Finite-size gap criteria for an isotropic spin-½ ladder with an exact ground state

On an infinite chain with the rung singlet |s⟩ and the rung triplets |+⟩, |0⟩, |−⟩, Ω has amplitudes ⋯A(s₁)A(s₂)⋯, where
A(s) = [[2,0], [0,2]]
A(+) = [[0,18], [0,0]]
A(0) = [[3,0], [0,−3]]
A(−) = [[0,0], [−1,0]]
In H = Σhᵢ, each h projects 2 adjacent sites on the kernel of their density matrix in Ω. Bound the bulk gap Δ.

All bounds are rounded outwards (lower ones down, upper ones up). The percentage width comes from the printed bounds, as does the percentage after “at least”, which is rounded down.

The entries of A(s₁)A(s₂) give the 2-site states that occur in Ω:
(1,1): 4|ss⟩ + 6|s0⟩ − 18|+−⟩ + 6|0s⟩ + 9|00⟩
(1,2): 36|s+⟩ + 36|+s⟩ − 54|+0⟩ + 54|0+⟩
(2,1): −2|s−⟩ + 3|0−⟩ − 2|−s⟩ − 3|−0⟩
(2,2): 4|ss⟩ − 6|s0⟩ − 6|0s⟩ + 9|00⟩ − 18|−+⟩
They span 4 of 16 dimensions. Products of length 1 span all 2×2 matrices and 2 sites have exactly 4 zero-energy states. So on any longer stretch those differ only by their end indices, and Ω is the infinite chain's only one. The range of h is the orthogonal complement, spanned by these orthogonal vectors (squared norms in brackets):
φ₁ = |++⟩ (1)
φ₂ = |−−⟩ (1)
φ₃ = |s0⟩ − |0s⟩ (2); φ₄ = |+−⟩ + 2|00⟩ + |−+⟩ (6); φ₅ = 3|s0⟩ + 2|+−⟩ + 3|0s⟩ − 2|−+⟩ (26); φ₆ = 27|ss⟩ + 4|+−⟩ − 4|00⟩ + 4|−+⟩ (777)
φ₇ = |s+⟩ − |+s⟩ (2); φ₈ = |+0⟩ + |0+⟩ (2); φ₉ = 3|s+⟩ + 3|+s⟩ + 2|+0⟩ − 2|0+⟩ (26)
φ₁₀ = |s−⟩ − |−s⟩ (2); φ₁₁ = |0−⟩ + |−0⟩ (2); φ₁₂ = 3|s−⟩ + 2|0−⟩ + 3|−s⟩ − 2|−0⟩ (26)

H² is H plus anticommutators, and only those of overlapping terms can be negative. Projectors obey {h₁,h₂} ≥ −c(h₁ + h₂), where c² is the largest eigenvalue x < 1 of h₁h₂. Its distinct blocks with such an x above 0, with the inner products of the unnormalized vectors:
On the 20 states connected to |sss⟩ h₁ and h₂ have ranks 14 and 14; x = 25/676
On the 15 states connected to |ss+⟩ h₁ and h₂ have ranks 11 and 11; x = 25/676
φ₁|s⟩, φ₁|0⟩, φ₇|+⟩, φ₈|+⟩, φ₉|+⟩ against |s⟩φ₁, |0⟩φ₁, |+⟩φ₇, |+⟩φ₈, |+⟩φ₉: [[0,0,−1,0,3], [0,0,0,1,2], [1,0,−1,0,−3], [0,1,0,1,−2], [3,−2,3,2,5]]; (676x − 25)(x − 1)⁴ = 0; x = 25/676
So c ≤ 5/26: H² ≥ (1 − 2c)H gives Δ ≥ 8/13.

Finite-size criteria. Let εₘ be the least nonzero level of m consecutive terms. Here ε₃ ≥ 0.7562, so for weights wⱼ the translates of (Σwⱼhⱼ)² sum to at least ε₃(Σwⱼ)²H/3, by Cauchy–Schwarz. That sum counts the products of terms n apart with weight qₙ = Σwⱼwⱼ₊ₙ. Compared with q₁H², it lacks only products of commuting terms, which are ≥ 0, and h² = h bounds its excess.
Knabe's flat weights: w = (1, 1, 1), q = (3, 2, 1), so 2H² + H ≥ (3²/3)·0.7562H, and Δ ≥ 0.6343.
Gosset and Mozgunov's j(m + 1 − j): w = (3, 4, 3), q = (34, 24, 9), so 24H² + 10H ≥ (10²/3)·0.7562H, and Δ ≥ 0.633.

The transfer map E(X) = ΣA(s)XA(s)ᵀ is [[13,324], [1,13]] on X₁₁,X₂₂ and −5 on X₁₂ (likewise transposed). From (x + 5)³(x − 31) = 0 its top eigenvalue is λ = 31, with left eigenvector L = diag(1, 18) and right R = diag(18, 1). The next in modulus is −5, so the correlation length is 0.548.

Upper bound. Superpose, with phases zˣ = e^(ikx), the states in which site x has B in place of A, where B(s) = 2e₁₂, B(+) = 0, B(0) = −3e₁₂, B(−) = −e₁₁ in matrix units eᵢⱼ. A term of H feels only the copies with B under it, and each φ with N ≠ 0 contributes:
φ | N = ⟨φ|BA + zAB⟩ | tr(N†LNR)/‖φ‖²
φ₂ | ze₂₁ | 324
φ₃ | −12ze₁₂ | 72
φ₄ | −18ze₁₂ | 54
φ₆ | 144ze₁₂ | 6912/259
φ₁₀ | −2ze₁₁ + 2ze₂₂ | 72
φ₁₁ | −3ze₁₁ + 3ze₂₂ | 162
φ₁₂ | −12ze₁₁ − 12ze₂₂ | 2592/13
The sum 910.07, over λ²tr(LR) = 34596, is the energy per site: 0.026306 at k = π. Copies 0,1,2,3 sites apart overlap by 1/36, −5/1116, 25/34596, −0.000117, and the Fourier sum of all overlaps is the squared norm per site, 1/26. So Δ ≤ 0.684. The single mode Σₓe^(ikx)(Oₓ − ⟨O⟩)Ω with O = Sᶻ and k = π gives 0.684. Optimizing B on 1, 2, 3, 4 sites (12, 48, 192, 768 parameters, 4 s) gives Δ ≤ 0.6840, 0.6828, 0.6828, 0.6828 at k = π.

The lower bounds from each length follow. A semidefinite program also finds a γ for which H² − γH splits into positive m-term pieces and positive distant products, so Δ ≥ γ.
m | largest matrix | εₘ ≥ | Knabe | Gosset–Mozgunov | unknowns in the program | γ | seconds
2 | 20 | 21/26 | 8/13 | 8/13 | 24 | 0.660 | 0.04
3 | 70 | 0.7562 | 0.6343 | 0.633 | 425 | 0.6800 | 0.2
4 | 252 | 0.7315 | 0.642 | 0.632 | – | not run | 0.1
5 | 924 | 0.7177 | 0.647 | 0.628 | – | not run | 2

So 0.6800 ≤ Δ ≤ 0.6828, a width of 0.41% of the upper bound. The level ε₅ exceeds Δ by at least 5.1%.

Multiplying A(s) by t and rebuilding h gives these brackets, from γ on 3 terms and B on 3 sites:
t | correlation length | Δ
1/3 | 0.858 | 0.354 to 0.394
1/2 | 0.798 | 0.417 to 0.445
1 | 0.548 | 0.680 to 0.683
2 | 0.551 | 0.680 to 0.682
3 | 1.18 | 0.240 to 0.270